Delsarte–Yudin bounds for 9 particles on a circle with the soft-core repulsion 1/(1 + r³)

N = 9 classical particles lie on the unit circle in ℝ², and r is the chord between two. The energy E sums 1/(1 + r³) over all 36 pairs, and E₀ is its minimum. Particles may coincide.

Bounds, including those on the energy's second difference in N, are rounded outwards (lower ones down, upper ones up). Gaps and the slack on the trial come from the printed bounds, and shares of the slack are rounded so that they add up.

Write 1/(1 + r³) as f(t), with t = x·y = 1 − r²/2. For a pair at the angle θ put P_k(t) = cos kθ. By the addition theorem, each structure factor S_k = 1 + (2/9) Σ_pairs P_k(t) is a sum of squares. For h = Σ c_k P_k,
E = 40.5 c₀ − 4.5 h(1) + Σ_pairs (f − h) + 4.5 Σ_(k≥1) c_k S_k,
so E₀ ≥ 40.5 c₀ − 4.5 h(1) if h ≤ f and c₁, c₂, … ≥ 0. Numerically f = 0.413 + 0.423 P₁ + 0.155 P₂ + 0.0364 P₃ − 0.00242 P₄ − 0.00945 P₅ − 0.00733 P₆ + … The negative P₄ term rules out h = f.

Linear programs find h, and interval arithmetic proves h ≤ f. The dual optimum (uncertified) gives a particle w partners at each contact point t, and its first negative S_k shows the least degree worth trying next.
degree | t (w) with w ≥ 0.01 | f(t) | lower bound | next S_k ≤ −0.002 (k ≤ 30) | seconds
1 | −0.125 (8) | 0.229 | 8.22 | S₂ = −6.8 | 0.05
2 | −1 (2.8), 0.357 (5.2) | 0.111, 0.407 | 10.86 | S₃ = −6.4 | 0.04
3 | −0.777 (3.9), 0.401 (3.5), 1 (0.59) | 0.13, 0.433, 1 | 11.809 | S₄ = −2.2 | 0.05
4 | −0.809 (3.6), 0.309 (3.6), 1 (0.8) | 0.127, 0.381, 1 | 11.827 | – | 0.04

The best of 300 descents puts the particles on 5 sites, to within r = 0.02: 4 sites holding 2 and 1 site holding 1. Pairs of sites lie at t = −0.930 (×2), −0.771 (×2), −0.534 (×1), 0.186 (×2), 0.188 (×1), 0.483 (×2). Its S_k start 0.0026, 0.016, 0.13, 2.2, 5.7, 0.89. Its verified energy gives 11.827 ≤ E₀ ≤ 11.934. Random positions average 14.876, so the correlation energy (the amount that the upper bound saves) is 2.942. Relative to the correlation energy, the gap is 126% at degree 1, 37% at 2, 4.2% at 3 and 3.6% at 4.

A short certificate is exactly
h = 0.40311 + 0.4088 P₁ + 0.1484 P₂ + 0.0363 P₃ + 0.0032 P₄,
with h ≤ f proved on 21 subintervals. It has h(1) = 0.99981 against f(1) = 1, so E₀ ≥ 11.826. Its slack on the trial is 0.108. From unrounded values, the S_k supply 63.8% of that, including S₁ (4.4%), S₂ (10.3%), S₃ (19.5%) and S₄ (29.6%). The table shares out the rest, assigning the trial's pairs to the nearest local minimum of f − h.
t | P₁, P₂, P₃, P₄ | f | h | pairs | share of slack
−0.807 | −0.807, 0.302, 0.319, −0.817 | 0.12706 | 0.12706 | 16 | 11.4%
0.31 | 0.31, −0.808, −0.811, 0.305 | 0.38151 | 0.38150 | 16 | 24.1%
1 | 1, 1, 1, 1 | 1.00000 | 0.99981 | 4 | 0.7%

The same h gives E₀ ≥ 0.201555N² − 0.499905N for every N.
N | lower | trial's sites × occupancy | upper
7 | 6.376 | 7×1 | 6.517
8 | 8.900 | 4×2 | 9.069
9 | 11.826 | 4×2 + 1×1 | 11.934
10 | 15.15645 | 5×2 | 15.15767
11 | 18.889 | 5×2 + 1×1 | 19.044
With the best bounds for 9, this puts E₀(10) − 2E₀(9) + E₀(8) between 0.18 and 0.58.

Must particles come close? If all pairs have r ≥ r₀, h ≤ f is only needed there, and degree 30 gives E ≥ 11.855 for r₀ = 0.1, E ≥ 11.920 for r₀ = 0.2 and E ≥ 11.999 for r₀ = 0.3. The last exceeds the upper bound, so every ground state has a pair with r < 0.3.